Where Temple's bound loses for ¹A′, ³A′ and ³A″ in BeH₂⁴⁺ (isosceles triangle with apex angle 150°, R = 1.25 bohr)

Two electrons move in the continuum around fixed nuclei: Be and H(2) are each a distance R from H(1), at an angle of 150°, where R = 1.25. In atomic units Ĥ = h₁ + h₂ + 1/r₁₂, with h = −∇²/2 − 4/r_Be − 1/r_H(1) − 1/r_H(2). Energies omit the nuclear repulsion, 1/1.25 + 4/1.25 + 4/2.415 ≈ 5.656. The point group is Cs, with Be at (0.61, 0, 0), H(1) at (−0.63, −0.21, 0) and H(2) at (−1.80, 0.21, 0). In each of the sectors ¹A′ (totally symmetric), ³A′ and ³A″ (transforming like z), the levels are E₀ ≤ E₁ ≤ …, with each multiplet counted once. How is a trial function's residual spread over kinetic energy, and what does weighting it gain?

Bounds are rounded outwards (lower ones and ρ down, upper ones up), and gaps and percentages come from the printed numbers. Gaps, w and w·m are rounded up, and shares of ‖r‖² down.

Certified lower bounds on the levels of h include −9.237 (1a′), −3.937 (2a′), −3.092 (3a′), −3.082 (1a″), −2.818 (4a′), −1.913 (2a″) and −1.673 (3a″). Their sums bound the levels of Ĥ, as the repulsion is positive. Bazley's projection, 1/r₁₂ ≥ (Q r₁₂ Q)⁻¹ with Q spanned by the pairs of 44 orbitals, restores part of it:

sector | some low configurations without repulsion | Bazley's E₀ ≥ | Bazley's E₁ ≥
¹A′ | (1a′)² −18.474, 1a′ 2a′ −13.174, 1a′ 3a′ −12.329 | −16.284 | −12.310
³A′ | 1a′ 2a′ −13.174, 1a′ 3a′ −12.329, 1a′ 4a′ −12.055 | −12.392 | −11.473
³A″ | 1a′ 1a″ −12.319, 1a′ 2a″ −11.150, 1a′ 3a″ −10.910 | −11.454 | −10.630

For a normalized ψ of K symmetrized correlated Gaussians, λ = ⟨Ĥ⟩ is an upper bound and r = (Ĥ − λ)ψ is the residual. If λ < ρ ≤ E₁, then (Ĥ − E₀)(Ĥ − ρ) ≥ 0, which gives Temple's E₀ ≥ λ − ‖r‖²/(ρ − λ). Even with half its kinetic energy, h is certified to stay above −18.5. So with T the electrons' kinetic energy and any s > 0, Ĥ + c ≥ (T + s)/2 for c = 37 + s/2. Dividing the product by Ĥ + c discounts the residual's short wavelengths, and gives the weighted bound E₀ ≥ λ − μ(ρ + c)/(ρ − λ) for a certified μ ≥ 2⟨r|(T + s)⁻¹|r⟩. Both norms are rounded up far enough to cover the rounding of λ.

Both norms come from m(t) = ⟨r|exp(−tT)|r⟩, in which kinetic energies above about 1/t are damped: ‖r‖² = m(0), and μ must be at least 2∫exp(−st)m(t)dt over t > 0. That integrand is convex, so trapezoids overestimate it, and any μ ≥ Σ w·m will do. The weight w is exp(−st) times the lengths of the intervals beside t, with 2/s for the unbounded one. Each sector's first table has m for several bases, and that sum for the largest, all rounded up. Its second compares some smaller bases' gaps with their error, estimated by the height δ of their λ above the best one.

¹A′ has ρ = −12.31, s = 10 and c = 42:

t | m, K = 8 | m, K = 32 | m, K = 128 | w | w·m
0 | 39.5 | 6.59 | 1.26 | 2.00×10⁻⁷ | 2.52×10⁻⁷
2×10⁻⁷ | not computed | not computed | 0.124 | 1.00×10⁻⁶ | 1.24×10⁻⁷
1×10⁻⁶ | not computed | not computed | 0.0190 | 4.80×10⁻⁶ | 9.12×10⁻⁸
5×10⁻⁶ | not computed | 0.904 | 0.00522 | 1.90×10⁻⁵ | 9.92×10⁻⁸
2×10⁻⁵ | not computed | 0.324 | 0.00203 | 9.50×10⁻⁵ | 1.93×10⁻⁷
0.0001 | 9.37 | 0.114 | 0.000681 | 0.000480 | 3.27×10⁻⁷
0.0005 | 2.15 | 0.0306 | 0.000236 | 0.00190 | 4.49×10⁻⁷
0.002 | 0.652 | 0.00873 | 7.75×10⁻⁵ | 0.00932 | 7.23×10⁻⁷
0.01 | 0.130 | 0.00217 | 1.45×10⁻⁵ | 0.0435 | 6.31×10⁻⁷
0.05 | 0.0300 | 0.000377 | 1.53×10⁻⁶ | 0.116 | 1.78×10⁻⁷
0.2 | 0.00568 | 4.97×10⁻⁵ | 1.37×10⁻⁷ | 0.0474 | 6.50×10⁻⁹

The sum is at most 3.08×10⁻⁶. With μ = 3.08×10⁻⁶ and λ = −16.1039155 the gap is 3.08×10⁻⁶·29.69/3.7939155 ≤ 0.0000242, against Temple's 1.26/3.7939155 ≤ 0.333. So E₀ ∈ [−16.1039397, −16.1039155].

K | λ | δ | ‖r‖² | μ | Temple gap/δ | weighted gap/δ
2 | −15.760 | 0.344 | 119 | 0.713 | 100 | 18
4 | −16.022 | 0.0819 | 74.9 | 0.179 | 246 | 17
8 | −16.090 | 0.0139 | 39.5 | 0.0282 | 752 | 16
16 | −16.1019 | 0.00202 | 19.0 | 0.00485 | 2481 | 19
32 | −16.10374 | 0.000176 | 6.59 | 0.000416 | 9870 | 18

³A′ has ρ = −11.473, s = 10 and c = 42:

t | m, K = 16 | m, K = 64 | m, K = 256 | w | w·m
0 | 21.9 | 3.79 | 0.957 | 1.00×10⁻⁶ | 9.57×10⁻⁷
1×10⁻⁶ | not computed | not computed | 0.0300 | 5.00×10⁻⁶ | 1.50×10⁻⁷
5×10⁻⁶ | not computed | 0.649 | 0.00820 | 1.90×10⁻⁵ | 1.56×10⁻⁷
2×10⁻⁵ | not computed | 0.336 | 0.00327 | 9.50×10⁻⁵ | 3.11×10⁻⁷
0.0001 | 4.70 | 0.125 | 0.00128 | 0.000480 | 6.15×10⁻⁷
0.0005 | 1.48 | 0.0371 | 0.000488 | 0.00190 | 9.28×10⁻⁷
0.002 | 0.638 | 0.0112 | 0.000208 | 0.00932 | 1.94×10⁻⁶
0.01 | 0.182 | 0.00230 | 5.54×10⁻⁵ | 0.0435 | 2.41×10⁻⁶
0.05 | 0.0296 | 0.000428 | 8.13×10⁻⁶ | 0.116 | 9.44×10⁻⁷
0.2 | 0.00432 | 6.83×10⁻⁵ | 1.14×10⁻⁶ | 0.0474 | 5.41×10⁻⁸

The sum is at most 8.47×10⁻⁶. With μ = 8.47×10⁻⁶ and λ = −12.369096 the gap is 8.47×10⁻⁶·30.527/0.896096 ≤ 0.000289, against Temple's 0.957/0.896096 ≤ 1.07. So E₀ ∈ [−12.369385, −12.369096].

K | λ | δ | ‖r‖² | μ | Temple gap/δ | weighted gap/δ
2 | −12.000 | 0.369 | 76.7 | 0.574 | 394 | 90
4 | −12.224 | 0.145 | 53.8 | 0.191 | 494 | 54
8 | −12.309 | 0.0601 | 36.1 | 0.0834 | 718 | 51
16 | −12.355 | 0.0141 | 21.9 | 0.0248 | 1761 | 61

³A″ has ρ = −10.63, s = 10 and c = 42:

t | m, K = 16 | m, K = 64 | m, K = 256 | w | w·m
0 | 13.5 | 3.20 | 1.18 | 1.00×10⁻⁶ | 1.18×10⁻⁶
1×10⁻⁶ | not computed | not computed | 0.0551 | 5.00×10⁻⁶ | 2.76×10⁻⁷
5×10⁻⁶ | not computed | 0.301 | 0.0150 | 1.90×10⁻⁵ | 2.85×10⁻⁷
2×10⁻⁵ | 4.42 | 0.103 | 0.00584 | 9.50×10⁻⁵ | 5.55×10⁻⁷
0.0001 | 1.35 | 0.0310 | 0.00240 | 0.000480 | 1.16×10⁻⁶
0.0005 | 0.425 | 0.0107 | 0.000922 | 0.00190 | 1.76×10⁻⁶
0.002 | 0.145 | 0.00404 | 0.000413 | 0.00932 | 3.85×10⁻⁶
0.01 | 0.0422 | 0.00109 | 0.000138 | 0.0435 | 6.01×10⁻⁶
0.05 | 0.0104 | 0.000240 | 2.89×10⁻⁵ | 0.116 | 3.36×10⁻⁶
0.2 | 0.00141 | 4.31×10⁻⁵ | 4.25×10⁻⁶ | 0.0474 | 2.02×10⁻⁷

The sum is at most 1.87×10⁻⁵. With μ = 1.87×10⁻⁵ and λ = −11.428923 the gap is 1.87×10⁻⁵·31.37/0.798923 ≤ 0.000735, against Temple's 1.18/0.798923 ≤ 1.48. So E₀ ∈ [−11.429658, −11.428923].

K | λ | δ | ‖r‖² | μ | Temple gap/δ | weighted gap/δ
2 | −11.092 | 0.337 | 71.8 | 0.533 | 461 | 107
4 | −11.335 | 0.0939 | 51.8 | 0.154 | 782 | 73
8 | −11.405 | 0.0239 | 27.4 | 0.0358 | 1479 | 61

At most 2.72 m(t) of ‖r‖² can lie at kinetic energies T < 1/t, so the rest lies higher. That share is shown for the largest basis, using a lower bound on its ‖r‖². The table also gives the factors by which the error and the two norms fall as K grows, and the enclosure's width relative to the ionization energy (the ion's ground energy, from a separate trial function, less this level's upper bound: −9.221 + 16.103 = 6.882 for ¹A′, −9.221 + 12.369 = 3.148 for ³A′, −9.221 + 11.428 = 2.207 for ³A″).

sector | share of ‖r‖² | K | δ falls by | μ by | ‖r‖² by | width | seconds for the largest basis
¹A′ | 1 − 2.72·0.124/1.25 ≥ 73% at T > 5000000 | 8 → 32 | 79 | 68 | 6.0 | 0.00035% | 16
³A′ | 1 − 2.72·0.0300/0.956 ≥ 91% at T > 1000000 | 4 → 16 | 10 | 7.7 | 2.5 | 0.0092% | 54
³A″ | 1 − 2.72·0.0551/1.17 ≥ 87% at T > 1000000 | 2 → 8 | 14 | 15 | 2.6 | 0.033% | 85